A ground-state bootstrap for a spin-½ chain with XIZ, ZIX, YXY and Z terms

Each site n ∈ ℤ has a spin ½, with Pauli matrices Xₙ, Yₙ, Zₙ, and

H = Σₙ [−XₙZₙ₊₂ − ZₙXₙ₊₂ − 0.5 YₙXₙ₊₁Yₙ₊₂ + Zₙ].

Without a trial state, bound ⟨ZₙXₙ₊₂⟩ and the energy per site, e, in every translation-invariant ground state.

Bounds are rounded outwards (lower ones down, upper ones up). Widths and percentages come from the printed bounds.

A ground state is stationary and no local operator A can lower its energy, so ⟨[H, A]⟩ = 0 and ⟨A†[H, A]⟩ ≥ 0. Here

[H, Xₙ] = 2i(Yₙ − Xₙ₋₂Yₙ − YₙXₙ₊₂ + 0.5Yₙ₋₂Xₙ₋₁Zₙ + 0.5ZₙXₙ₊₁Yₙ₊₂),
[H, Yₙ] = 2i(−Xₙ + Xₙ₋₂Xₙ − Zₙ₋₂Zₙ + XₙXₙ₊₂ − ZₙZₙ₊₂ − 0.5Yₙ₋₁ZₙYₙ₊₁),
[H, Zₙ] = 2i(Zₙ₋₂Yₙ + YₙZₙ₊₂ − 0.5Yₙ₋₂Xₙ₋₁Xₙ + 0.5Yₙ₋₁YₙYₙ₊₁ − 0.5XₙXₙ₊₁Yₙ₊₂).

A semidefinite program over locally translation-invariant density matrices on four spins gives only ⟨ZₙXₙ₊₂⟩ ≥ −1. Each line adds one equation, or the real part of one inequality, rescaled and with its strings translated to the origin. It was picked for its gain and brevity, from up to 12 violated ones tried at that step. Its value at the previous optimum and the program's new bound follow.
- A = Z₁X₂ − iZ₁Y₂: ⟨8X₁ − 4Z₁ + 10X₁Z₃ + 10Z₁X₃ + 4X₁Z₂Z₃ + 5Y₁X₂Y₃ + 4Z₁X₃Z₄ + 2Y₁X₂Y₃Z₄⟩ ≥ 4 (was −10.00), and now ⟨ZₙXₙ₊₂⟩ ≥ −0.679.
- A = X₁ − iY₁: ⟨8X₁ − 4Z₁ + 6X₁Z₃ + 6Z₁X₃ + 3Y₁X₂Y₃⟩ ≥ 4 (was 2.36), and now ⟨ZₙXₙ₊₂⟩ ≥ −0.535.
- A = Y₁: ⟨2X₁ − 4X₁X₃ + 4Z₁Z₃ + Y₁Z₂Y₃⟩ = 0 (was −1.30), and now ⟨ZₙXₙ₊₂⟩ ≥ −0.510.
- A = X₁Y₂: ⟨2X₁X₂ − 2Y₁Y₂ − 2X₁X₂X₃ + 2Y₁Y₂X₃ + 2Z₁X₂Z₃ − 2X₁X₂X₄ + 2X₁Z₂Z₄ + 2X₁Y₃Y₄ − Y₁X₂Z₃Y₄⟩ = 0 (was −0.32), and now ⟨ZₙXₙ₊₂⟩ ≥ −0.508.

Starting afresh from e ≤ 2.412:
- A = 3X₁Y₂ − iY₁Y₂: ⟨24X₁ − 40Z₁ − 12Z₁Z₂ + 62X₁Z₃ + 62Z₁X₃ + 12X₁Z₂Z₃ + 11Y₁X₂Y₃ + 12Z₁Z₂X₃ + 12Z₁X₂Z₄ + 12Z₁Z₂X₄⟩ ≥ 12 (was −164.96), and now e ≤ 0.495.
- A = 3X₁X₂ + X₁Z₂: ⟨6X₁ − 38Z₁ − 12X₁X₃ + 40X₁Z₃ + 40Z₁X₃ − 12Z₁Z₃ + 39Y₁X₂Y₃ + 3Y₁Z₂Y₃⟩ ≥ 0 (was −39.82), and now e ≤ 0.202.
- A = 2Y₂ − Z₁Y₂: ⟨5Z₁ − 4Z₁Z₂ − 11X₁Z₃ − 11Z₁X₃ + 4X₁Z₂Z₃ − 3Y₁X₂Y₃ + 4Z₁Z₂X₃ + 4Z₁X₂Z₄ + 4Z₁Z₂X₄⟩ ≤ 0 (was 5.44), and now e ≤ 0.155.
No short condition was found that clearly improves ⟨ZₙXₙ₊₂⟩ ≤ 1.

The state may be averaged over complex conjugation and over the Pauli strings that commute with H, which settles many equations. With the remaining ones that fit the window (for single strings A within it), and the inequalities of all A on k adjacent spins, the bounds are as follows. Widths are those of e, relative to the estimate |e| ≈ 1.84372 from the trial state below.

spins | k | equations | ⟨ZₙXₙ₊₂⟩ | e | width / |e| | time
3 | 1 | 1 | −0.549 to 1 | −2.094 to 0.039 | 116% | 0.05 s
4 | 2 | 5 | −0.444 to 1 | −2.092 to 0.001 | 114% | 0.08 s
5 | 3 | 22 | 0.185 to 0.650 | −1.8654 to −0.768 | 60% | 2 s
6 | 3 | 92 | 0.242 to 0.629 | −1.856 to −0.804 | 57% | 17 s

A matrix-product state of bond dimension 32 has ⟨ZₙXₙ₊₂⟩ = 0.5587 and proves e ≤ −1.84372. On five spins:

conditions | ⟨ZₙXₙ₊₂⟩
equations only | −0.691 to 0.688
equations, k = 1 | −0.392 to 0.688
equations, k = 2 | −0.358 to 0.688
equations, k = 3 | 0.185 to 0.650
e ≤ −1.84372 only | 0.523 to 0.642
equations, k = 3, e ≤ −1.84372 | 0.553 to 0.601

The interval from commutators, of width 0.465, is 3.9 times wider than the one from the trial energy, of width 0.119. On five spins positivity alone gives e ≥ −1.8686, and commutators raise that to −1.8654, closing about 13% of its gap to −1.84372. Without a trial state, the best bounds are 0.242 ≤ ⟨ZₙXₙ₊₂⟩ ≤ 0.629 and −1.856 ≤ e ≤ −0.804. They come from the first table's row for six spins. The programs' certificates are not printed.